Pairing of 51 active electrons in shells of a spherical metal cluster: quasi-spin bounds

Above 15 frozen levels, the model keeps five levels (3d, 4s, 1k, 2h, 3f) at ε = 0, 0.6, 1.2, 1.6, 3.6 (in model units), with room for 5, 1, 17, 11, 7 time-reversed pairs. Of the 51 electrons, one in 2h stays unpaired (seniority 1), and its fixed energy 1.6 is left out. With p_j pairs in level j, and S₊ = Σ S_j₊ creating a pair in any state,
H = 1.2 p₂ + 2.4 p₃ + 3.2 p₄ + 7.2 p₅ − G S₊S₋, G = 0.5.
Bound the lowest energy E in this sector.

Bounds are rounded outwards (lower ones down, upper ones up), and the terms that go into them to the safe side. Gaps come from the printed numbers, unless stated otherwise.

Blocking leaves Ω = 5, 1, 17, 10, 7 places for 25 pairs. The levels are quasi-spins 5/2, 1/2, 17/2, 5, 7/2, with S_j₊S_j₋ = p_j(Ω_j − p_j + 1). The Fermi sea p = (5, 1, 17, 2, 0) gives E ≤ 48.4 − 0.5·(5·1 + 1·1 + 17·1 + 2·9) = 27.9. The total quasi-spin is ≤ 20, so its Casimir gives S₊S₋ ≤ 25·16 = 400 and E ≥ 48.4 − 0.5·400 = −151.6. The state φ that attains 400 fills each level to 5/8, and has energy (5/8)·124.4 − 200 ≤ −122.2.

Cauchy–Schwarz. Here the hole ordering S₊S₋ = S₋S₊ + 10 does better. With weights w = 0.13, 0.05, 0.39, 0.25, 0.18 of sum 1, S₋S₊ ≤ Σ S_j₋S_j₊/w_j, so H ≥ Σ f_j(p_j) − 5 with convex f_j:
f₁ = −(0.5/0.13)(p + 1)(5 − p), increments −11.5, −3.8, 3.8, 11.5, 19.2
f₂ = 1.2 p − (0.5/0.05)(p + 1)(1 − p), increments 11.2
f₃ = 2.4 p − (0.5/0.39)(p + 1)(17 − p), increments −16.8, −14.3, −11.7, −9.1, …, 24.2
f₄ = 3.2 p − (0.5/0.25)(p + 1)(10 − p), increments −12.8, −8.8, −4.8, −0.8, …, 23.2
f₅ = 7.2 p − (0.5/0.18)(p + 1)(7 − p), increments −6.7, −1.1, 4.4, 10.0, 15.5, 21.1, 26.6
The 25 smallest increments end at 11.2 (next: 11.2) and give p = (3, 1, 11, 6, 4), so E ≥ −30.77 + 1.2 − 65.91 − 36.8 − 12.87 − 5 ≥ −150.2.

Schur complement. The state φ draws 25 of 40 places without replacement, so its energy variance is (25·15/39)·[564.64/40 − (124.4/40)²] ≤ 42.73. Orthogonal to φ the quasi-spin is ≤ 19, so S₊S₋ ≤ 24·15 and H ≥ 48.4 − 0.5·360 = −131.6. The lower root of (−122.25 − E)(−131.6 − E) = 42.73 gives E ≥ −135.0.

Two-level pieces. Write H as a sum of four pieces, each with one step of the spectrum and a share of G, so that E is at least the sum of their minima. With q pairs above level k, a piece is tridiagonal in q, for two quasi-spins that Perron–Frobenius makes maximal.
k | piece | quasi-spins | q | lowest ≥
1 | 1.2 q − 0.065 S₊S₋ | 5/2, 35/2 | 20 to 25 | −0.27
2 | 1.2 q − 0.07 S₊S₋ | 3, 17 | 19 to 25 | −3.08
3 | 0.8 q − 0.075 S₊S₋ | 23/2, 17/2 | 2 to 17 | −22.01
4 | 4 q − 0.29 S₊S₋ | 33/2, 7/2 | 0 to 7 | −100.51
Piece 1 has diagonal (2.875, 4.205, 5.795, 7.645, 9.755, 12.125) and off-diagonal −0.065·(√1575, √2464, √2691, 48, √1375). Shifted by 0.27, its pivots are 3.15, 2.36, 1.65, 1.03, 0.607, 2.8 > 0.
Piece 2 has diagonal (1.1, 2.3, 3.78, 5.54, 7.58, 9.9, 12.5) and off-diagonal −0.07·(√1800, √2940, √3432, √3312, √2640, √1500). Shifted by 3.08, its pivots are 4.18, 3.27, 2.45, 1.77, 1.48, 4.26, 14 > 0.
Piece 4 has diagonal (−65.25, −67.63, −68.85, −68.91, −67.81, −65.55, −62.13, −57.55) and off-diagonal −0.29·(√1575, √2880, √3795, √4224, √4095, √3360, √1995). Shifted by 100.51, its pivots are 35.3, 29.1, 23.3, 17.9, 12.9, 8.23, 4.05, 1.6 > 0.
Summing all four, E ≥ −125.87.

Barta. No off-diagonal element of H is positive, so E is at least the least local energy Hψ/ψ of any ψ > 0. With the amplitude Π x_j^p_j on each placement of the 25 pairs, Hψ/ψ = Σ 2ε_j p_j − G[25 + (Σ p_j/x_j)(Σ (Ω_j − p_j) x_j)]. For x = 1, 0.947, 0.895, 0.858, 0.7, the five lowest of the 857 fillings p and the highest are
(5, 1, 17, 2, 0): 48.4 − 0.5·(25 + 27.3814·11.764) ≥ −125.16
(5, 1, 16, 3, 0): 49.2 − 0.5·(25 + 27.4296·11.801) ≥ −125.15
(5, 1, 15, 4, 0): 50 − 0.5·(25 + 27.478·11.838) ≥ −125.15
(5, 1, 14, 5, 0): 50.8 − 0.5·(25 + 27.526·11.875) ≥ −125.14
(5, 1, 9, 10, 0): 54.8 − 0.5·(25 + 27.767·12.06) ≥ −125.14
(0, 1, 17, 4, 3): 76.4 − 0.5·(25 + 28.999·12.948) ≥ −123.84
So E ≥ −125.16.

The projected BCS state (S₁₊ + 0.94 S₂₊ + 0.89 S₃₊ + 0.85 S₄₊ + 0.7 S₅₊)²⁵|blocked⟩/25! has a squared norm of about 2.24×10⁷, the t²⁵ coefficient of (1 + t)⁵ (1 + 0.8836 t) (1 + 0.7921 t)¹⁷ (1 + 0.7225 t)¹⁰ (1 + 0.49 t)⁷. It has ⟨p⟩ ≈ 3.48, 0.669, 10.9, 6.22, 3.68 and, from unrounded values, Σ 2ε_j⟨p_j⟩ ≤ 73.4532 and ⟨S₊S₋⟩ ≥ 395.7509, so E ≤ 73.4532 − 0.5·395.7509 ≤ −124.422. Barta's least and greatest local energies Hψ/ψ for a converged ψ > 0 (857 components, 30 ms) give −124.425 ≤ E ≤ −124.424, with ⟨p⟩ ≈ 3.48, 0.671, 10.9, 6.25, 3.65. That upper bound is a gain of 152.324 on the sea, of which this projected state misses 0.0013%.

The column G = 0.5 gives the gap from each lower bound above to −124.424, as a share of that gain. The other two use their own gains, and retuned, unrounded bounds.
method | G = 0.125 | G = 0.5 | G = 2 | time
Casimir | 86% | 18% | 4.2% | <1 ms
Cauchy–Schwarz | 24% | 17% | 16% | 90 ms
Schur | 72% | 6.9% | 0.043% | <1 ms
two-level pieces | 15% | 0.95% | 0.053% | 70 ms
Barta | 7.7% | 0.48% | 0.024% | 50 ms